Exactly solvable pieces for the SU(4) Heisenberg model on the stacked trellis lattice, J = (2/3, 1, 1/2, 1)

SU(4) spins, each with four colours, sit on the infinite stacked trellis lattice (identical layers directly above each other). Its 3D cell has two sites (A1, A2), and A1(1,0,0) is A1 shifted by (1,0,0) cells. Each cell's seven bonds form four symmetry classes:
class 1, J₁ = 2/3: A1–A1(1,0,0), A2–A2(1,0,0) (in a layer, making chains)
class 2, J₂ = 1: A1–A2, A1–A2(1,0,0) (in a layer, making chains)
class 3, J₃ = 1/2: A1–A2(0,1,0) (in a layer, making dimers)
class 4, J₄ = 1: A1–A1(0,0,1), A2–A2(0,0,1) (between layers, making chains)
H = Σ J Pᵢⱼ counts each bond once, and Pᵢⱼ swaps two sites' colours. Bound the ground-state energy per site, e.

Decimal bounds are rounded outwards (lower ones down, upper ones up). Gaps and percentages come from the printed numbers.

Let pₖ be the mean of ⟨P⟩ over class k. The classes have 1, 1, 1/2 and 1 bonds per site, so e = (2/3)p₁ + p₂ + (1/4)p₃ + p₄. An operator inequality on a small piece, averaged over its symmetry copies, constrains p₁, p₂, p₃ and p₄ in any state. Minimizing e under such constraints gives a lower bound. A piece's sites are numbered as listed. The sum C of all swaps within a set equals Σ (column − row) over the boxes of its Young diagram, which has at most four rows, and subsets' diagrams combine by the Littlewood–Richardson rule. Diagrams are given by row lengths, in the order of the C terms.

Single bonds allow −1 ≤ p₁, p₂, p₃, p₄ ≤ 1, so e ≥ −35/12, with the optimum p = (−1, −1, −1, −1).

Stars.
(a) On the five-arm star {A1, A2, A1(0,0,1), A1(0,0,−1), A2(1,0,0), A2(0,1,0)}, P₁₂+P₁₃+P₁₄+P₁₅+P₁₆ = C(1…6) − C(2…6) has minimum −3, at [2,2,1,1] [2,2,1] (C = −5, −2) and [3,1³] [3,1,1] (C = −3, 0), and next −2, for example at [3,2,1] [3,2] (C = 0, 2). Its bonds 1–2, 1–5 (class 2), 1–6 (class 3) and 1–3, 1–4 (class 4) give 2p₂ + p₃ + 2p₄ ≥ −3, which the last optimum's −5 violates.
(b) On the six-arm star {A1, A2, A1(1,0,0), A1(−1,0,0), A1(0,0,1), A1(0,0,−1), A2(1,0,0)}, P₁₂+P₁₃+P₁₄+P₁₅+P₁₆+P₁₇ = C(1…7) − C(2…7) has minimum −3, at [2³,1] [2³] (C = −6, −3), [3,2,1,1] [3,2,1] (C = −3, 0) and [4,1³] [4,1,1] (C = 0, 3), and next −2. Its bonds 1–3, 1–4 (class 1), 1–2, 1–7 (class 2) and 1–5, 1–6 (class 4) give 2p₁ + 2p₂ + 2p₄ ≥ −3, which the last optimum's −6 violates.
(c) On the seven-arm star {A1, A2, A1(1,0,0), A1(−1,0,0), A1(0,0,1), A1(0,0,−1), A2(1,0,0), A2(0,1,0)}, P₁₂+P₁₃+P₁₄+P₁₅+P₁₆+P₁₇+P₁₈ = C(1…8) − C(2…8) has minimum −3, at [3,2,2,1] [3,2,2] (C = −4, −1), [3,3,1,1] [3,3,1] (C = −2, 1), [4,2,1,1] [4,2,1] (C = 0, 3) and others, and next −2. Its bonds 1–3, 1–4 (class 1), 1–2, 1–7 (class 2), 1–8 (class 3) and 1–5, 1–6 (class 4) give 2p₁ + 2p₂ + p₃ + 2p₄ ≥ −3, which the last optimum's −7 violates.
By (a), (b) and (c), e = (1/6)(2p₂ + p₃ + 2p₄) + (1/4)(2p₁ + 2p₂ + 2p₄) + (1/12)(2p₁ + 2p₂ + p₃ + 2p₄) ≥ −1/2 − 3/4 − 1/4 = −3/2, now at p = (0, −1, 0, −1/2).

Simplices gain nothing, as p = (0, −1, 0, −1/2) still satisfies the one inequality kept for these pieces: p₁ + 2p₂ ≥ −3, from equal weights on the triangle {A1, A2, A2(1,0,0)}.

Complete multipartite pieces gain nothing, as p = (0, −1, 0, −1/2) still satisfies all 5 inequalities kept for these pieces, which aren't listed here.

Pieces with weighted inner bonds gain nothing, as p = (0, −3/4, 0, −3/4) has the same energy and satisfies the earlier ones and all 45 inequalities kept for these pieces, which aren't listed here.

Trial states give upper bounds.
A group of n sites, antisymmetrized in n colours, has P = −1 inside. Between groups of n and m sites with s colours in common, ⟨P⟩ = s/(nm).
Colour {A1, A2} with 1,2, {A1(0,0,1), A2(0,0,1)} with 3,4, {A1(0,0,2), A2(0,0,2)} with 1,2, {A1(0,0,3), A2(0,0,3)} with 3,4, {A1(0,0,4), A2(0,0,4)} with 1,2 and {A1(0,0,5), A2(0,0,5)} with 3,4, and repeat by (2,0,0), (1,−1,2) and (0,1,1). Then p₁ = 0, p₂ = (6 × (−1) + 6 × 0)/12 = −1/2, p₃ = 0 and p₄ = 0, so e ≤ −1/2 = −0.5.
Colour {A1, A2, A1(−1,0,0), A2(−1,0,0)} with 1,2,3,4, and repeat by (2,0,0), (1,−1,0) and (0,0,1). Then p₁ = (2 × (−1) + 2 × 1/4)/4 = −3/8, p₂ = (3 × (−1) + 1/4)/4 = −11/16, p₃ = 1/4 and p₄ = 1/4, so e ≤ −5/8 = −0.625.
Random colours have e = 35/48, and the second state gains 65/48 on that.

Each row keeps the pieces above it, except in the last column. Gaps run from the exact fractions above to the −5/8 of the second state, relative to that gain.
pieces added | inequalities kept for these pieces (the strongest for each left side) | e ≥ | gap | e ≥ from these and single bonds
single bonds | 8 | −2.9167 | 169% | −2.9167
stars | 36 | −1.5000 | 65% | −1.5000
simplices | 1 | −1.5000 | 65% | −2.9167
complete multipartite pieces | 5 | −1.5000 | 65% | −2.9167
pieces with weighted inner bonds | 45 | −1.5000 | 65% | −2.9167
Of the inequalities kept in all rows together, 83 aren't printed above, as no bound in the table needs them.

So −1.5000 ≤ e ≤ −0.6250. The second state leaves slack 19/8 in (a), 11/8 in (b) and 13/8 in (c). Multiplied by 1/6, 1/4 and 1/12, that is 45.2%, 39.3% and 15.5% of the gap of 7/8.

Varying J₁ alone also uses:
  2p₂ + 2p₄ ≥ −3, from equal weights on the four-arm star {A1, A2, A1(0,0,1), A1(0,0,−1), A2(1,0,0)}
The bound is then a broken line:
J₁ | optimal p | e ≥
0 to 1 | (0, −3/4, 0, −3/4) | −3/2
1 to 2 | (−1, 0, 0, −1/2) | −1/2 − J₁